Quantum bond vibrations in an acyclic C₁₁H₁₃⁻ skeleton

In a Su–Schrieffer–Heeger model without Coulomb terms, 12 π electrons in all, each of spin ½, move on 11 carbon atoms, bonded along 1–2–3–4–5–6, 3–10–11, 4–8–9, 5–7. The one-electron matrix h has −t on each of the 10 bonds, and each t is the coordinate of its own untruncated oscillator, with the potential (t − 1)²/κ and the quantum ω. In units of an unstrained bond's hopping, κ = 0.4 and ω = 0.05. Enclose the ground energy E, counted from the free oscillators' zero-point energy.

Bounds are rounded outwards (lower ones down, upper ones up), and both terms of a bond's energy are rounded so as to lower it. The tables' gaps come from the printed numbers.

At t = 1, det(x + h) = x(x − 1)(x + 1)(x⁸ − 9x⁶ + 24x⁴ − 20x² + 2). The occupied Hückel levels are −2.226, −1.602, −1.168, −1.000, −0.340, 0, which before rounding give −12.671. A Lewis structure that doubles 1–2, 3–4, 5–7, 8–9, 10–11, at t = 1.4, gives E ≤ −5·2.4 = −12.

At any geometry the electrons' energy is at least −tr|X| + μ, with X = h − μ, and tr|X| ≤ tr(A + XA⁻¹X)/2 for every matrix A > 0. That is quadratic in the t's, so H lies above a set of softened harmonic oscillators. For μ = 0 and a diagonal A, each atom adds −A/2. A bond gains −ct², with c the mean of 1/A on its two atoms, and its ground energy is −c/(1 − κc) + (ω/2)(√(1 − κc) − 1).
A = 1.8, as in McClelland's bound, gives E ≥ −11·0.9 − 10(0.7143 + 0.003) = −17.073. Better, take A = 1.3 on the five atoms with one bond, 1.8 on the three atoms with two bonds and 2.2 on the three atoms with three bonds:
three bonds of type 1–2: c = 155/234, 1 − κc = 86/117, energy −0.9012 − 0.0036
two bonds of type 1–3: c = 175/286, 1 − κc = 108/143, energy −0.8102 − 0.0033
three bonds of type 2–3: c = 50/99, 1 − κc = 79/99, energy −0.633 − 0.0027
two bonds of type 3–3: c = 5/11, 1 − κc = 9/11, energy −0.5556 − 0.0024
So E ≥ −(5·1.3 + 3·1.8 + 3·2.2)/2 − 3·0.9048 − 2·0.8135 − 3·0.6357 − 2·0.558 = −16.6145.

From above, relaxing the bonds to t = 1 + κp, with p the bond order, moves the levels to −2.71, −1.98, −1.53, −1.36, −0.52, 0, at an elastic cost of 1.785. From the unrounded levels, that determinant gives E ≤ −14.435, and mixing in states with one phonon and one electron–hole pair gives E ≤ −14.445 (20 ms). The unrounded levels' HOMO–LUMO gap goes from 0.340 to 0.516. The tables give upper minus lower bound relative to the upper bound's gain over Hückel, here 1.774. The choice A = |X|, with μ at the Fermi level, makes the inequality exact at one geometry. At the relaxed one its diagonal is 1.24, 1.71, 1.86, 1.81, 2.06, 0.96, 0.96, 1.71, 1.22, 1.71, 1.24. The first two rows are worked above, and each later bound is a separate certificate with a full matrix A.
A | E ≥ | gap
a number | −17.073 | 148%
by number of bonds | −16.6145 | 122%
|X| with every t ≈ 1.25 | no bound: the oscillators are unstable | undefined
|X| at the relaxed geometry | −14.501 | 3.2%
optimized (30 ms) | −14.499 | 3.0%

At the relaxed geometry the comparison potential touches the true one and is convex, so for classical nuclei that geometry is the global minimum (to 10⁻⁶ in energy). The optimized A leaves frequencies of 0.42, 0.67, 0.70, 0.71, 0.75, 0.77, 0.87, 0.87, 0.89, 0.90 times ω. Against the determinant it loses 0.064, 2.7% of that in the potential's minimum and 97.3% in zero-point energy, while the phonon admixture gains 0.010. Uncertified:
bonds | Hückel p | relaxed t | mean t in the lower bound
1–2, 10–11 | 0.88 | 1.36 | 1.36
2–3, 3–10 | 0.45 | 1.16 | 1.16
3–4 | 0.66 | 1.29 | 1.28
4–5 | 0.38 | 1.14 | 1.14
4–8 | 0.47 | 1.17 | 1.17
5–6, 5–7 | 0.65 | 1.26 | 1.26
8–9 | 0.87 | 1.36 | 1.36

one change | range of relaxed t | E ≥, relaxed A | E ≥, optimized A | E ≤ | gap
ω = 0.03 | as above | −14.475 | −14.474 | −14.441 | 1.9%
ω = 0.3 | as above | −14.828 | −14.782 | −14.489 | 16%
ω = 0.5 | as above | −15.090 | −14.985 | −14.518 | 25%
ω = 1 | as above | −15.745 | −15.446 | −14.576 | 46%
κ = 0.1 | 1.04 to 1.09 | −13.126 | −13.126 | −13.111 | 3.4%
κ = 0.2 | 1.07 to 1.18 | −13.583 | −13.582 | −13.553 | 3.3%
κ = 0.3 | 1.11 to 1.27 | −14.041 | −14.040 | −13.998 | 3.2%
κ = 1.2 | 1.35 to 2.13 | unstable | −18.262 | −18.098 | 3.0%
κ = 1.5 | 1.40 to 2.43 | unstable | −19.721 | −19.498 | 3.3%